A local average in the repulsive lattice gas on the king's-move lattice

The infinite king's-move lattice has a site at each integer (x,y). Bonds join sites that differ by (1,0), (0,1), (1,−1) or (1,1). Each site holds n = 0 or 1 particles. The Boltzmann weight has a factor (1/6)^(nᵢnⱼ) for each bond and (1/2)^nᵢ for each site. Bound ⟨nᵢ⟩ on site (0,0), averaged over the lattice's symmetries, in any periodic Gibbs state.

Bounds are rounded outwards (lower ones down, upper ones up), and the gaps between them come from the printed numbers.

Averaging over lattice symmetries keeps a state Gibbs. In a Gibbs state any finite set of free sites has Boltzmann probabilities given its boundary (the Dobrushin–Lanford–Ruelle equations), but the boundary's distribution is unknown. So any quantity's average lies between its least and greatest conditional mean, and terms that average to zero by symmetry may be added to it first. The tables give these conditional means, with one boundary state for each distinct row of means, and in each ⟨X⟩ is the wanted average.

Let site 0 = (0,0) be free, with the boundary 1 = (1,0), 2 = (−1,0), 3 = (0,1), 4 = (0,−1), 5 = (1,−1), 6 = (−1,1), 7 = (1,1), 8 = (−1,−1). Take X = n₀, Y = (n₁ + n₂ + n₃ + n₄ + n₅ + n₆ + n₇ + n₈)/8, V = (n₀n₅ + n₀n₆ + n₀n₇ + n₀n₈)/4 and W = (n₁n₃ + n₁n₄ + n₂n₃ + n₂n₄)/4. By symmetry ⟨X⟩ = ⟨Y⟩ and ⟨V⟩ = ⟨W⟩.
boundary | odds 0:1 | X | Y | V | W | X − (2/3)(X − Y) + (2/9)(V − W) | X − (4/13)(X − Y) + (1/13)(V − W)
00000000 | 2:1 | 1/3 | 0 | 0 | 0 | 0.111 | 0.23077
00000001 | 12:1 | 1/13 | 1/8 | 1/52 | 0 | 0.113 | 0.093
00000011 | 72:1 | 1/73 | 1/4 | 1/146 | 0 | 0.173 | 0.087
00000111 | 432:1 | 1/433 | 3/8 | 3/1732 | 0 | 0.251 | 0.117
00001111 | 2592:1 | 1/2593 | 1/2 | 1/2593 | 0 | 0.334 | 0.154
00010000 | 12:1 | 1/13 | 1/8 | 0 | 0 | 17/156 | 0.092
00010001 | 72:1 | 1/73 | 1/4 | 1/292 | 0 | 0.172 | 0.087
00010011 | 432:1 | 1/433 | 3/8 | 1/866 | 0 | 0.251 | 0.117
00010111 | 2592:1 | 1/2593 | 1/2 | 3/10372 | 0 | 0.334 | 0.154
00011111 | 15552:1 | 1/15553 | 5/8 | 1/15553 | 0 | 0.417 | 0.192
00110000 | 72:1 | 1/73 | 1/4 | 0 | 0 | 0.171 | 0.086
00110001 | 432:1 | 1/433 | 3/8 | 1/1732 | 0 | 0.251 | 0.117
00110011 | 2592:1 | 1/2593 | 1/2 | 1/5186 | 0 | 0.334 | 0.154
00110111 | 15552:1 | 1/15553 | 5/8 | 3/62212 | 0 | 0.417 | 0.192
00111111 | 93312:1 | 1/93313 | 3/4 | 1/93313 | 0 | 0.500 | 0.2308
01010000 | 72:1 | 1/73 | 1/4 | 0 | 1/4 | 0.116 | 0.067
01010001 | 432:1 | 1/433 | 3/8 | 1/1732 | 1/4 | 0.195 | 0.098
01010011 | 2592:1 | 1/2593 | 1/2 | 1/5186 | 1/4 | 0.278 | 0.135
01010111 | 15552:1 | 1/15553 | 5/8 | 3/62212 | 1/4 | 0.361 | 0.173
01011111 | 93312:1 | 1/93313 | 3/4 | 1/93313 | 1/4 | 0.444 | 0.212
01110000 | 432:1 | 1/433 | 3/8 | 0 | 1/2 | 0.140 | 0.079
01110001 | 2592:1 | 1/2593 | 1/2 | 1/10372 | 1/2 | 0.222 | 0.116
01110011 | 15552:1 | 1/15553 | 5/8 | 1/31106 | 1/2 | 0.306 | 0.154
01110111 | 93312:1 | 1/93313 | 3/4 | 8×10⁻⁶ | 1/2 | 0.389 | 0.192
01111111 | 559872:1 | 2×10⁻⁶ | 7/8 | 2×10⁻⁶ | 1/2 | 0.472 | 0.23077
11110000 | 2592:1 | 1/2593 | 1/2 | 0 | 1 | 0.111 | 0.077
11110001 | 15552:1 | 1/15553 | 5/8 | 1/62212 | 1 | 0.194 | 0.115
11110011 | 93312:1 | 1/93313 | 3/4 | 5×10⁻⁶ | 1 | 0.278 | 0.154
11110111 | 559872:1 | 2×10⁻⁶ | 7/8 | 1×10⁻⁶ | 1 | 0.361 | 0.192
11111111 | 3359232:1 | 3×10⁻⁷ | 1 | 3×10⁻⁷ | 1 | 0.444 | 0.23077
X − (2/3)(X − Y) + (2/9)(V − W) is least at 00010000, so ⟨X⟩ ≥ 17/156. X − (4/13)(X − Y) + (1/13)(V − W) is greatest at 00111111, so ⟨X⟩ ≤ 0.2308.

Using every such identity gives a linear program for the boundary states' probabilities. Each row below adds one set of free sites, which replaces any that it contains. Ill-conditioning stops the optimization short in rows 3 and 4. Gaps are relative to |⟨nᵢ⟩|, which is 0.131 at the last row's midpoint.
region added | unknowns | ⟨nᵢ⟩ ≥ | ⟨nᵢ⟩ ≤ | gap | time
each single site | 51 | 0.115 | 0.170 | 42% | 0.01 s
(0,0), (0,1) | 288 | 0.120 | 0.141 | 16% | 0.07 s
(1,−1), (0,0) | 1,392 | 0.120 | 0.141 | 16% | 13 s
(0,0), (1,0), (0,1), (1,1) | 570 | 0.120 | 0.141 | 16% | 0.7 s

In row 2, the range is [1×10⁻⁶, 0.266] from one region and its own symmetries alone, [0.112, 0.210] with identities between single sites and [0.119, 0.142] with those between pairs. With translations as the only lattice symmetry, the optimization breaks down and gives just [0.000, 1.000]. The largest shifts, in total variation, that each neighbour alone can cause in a site's distribution sum to as much as 8×10/39 ≈ 2.05, so Dobrushin's criterion does not apply. With the weight (1/6)^(nᵢnⱼ) changed to w^(nᵢnⱼ), row 2 gives [0.070, 0.195] at w = 1/20, [0.097, 0.174] at w = 1/10, [0.133, 0.150] at w = 1/4 and [0.156, 0.168] at w = 2/5, though ill-conditioning widens the range at w = 1/20 and 1/10.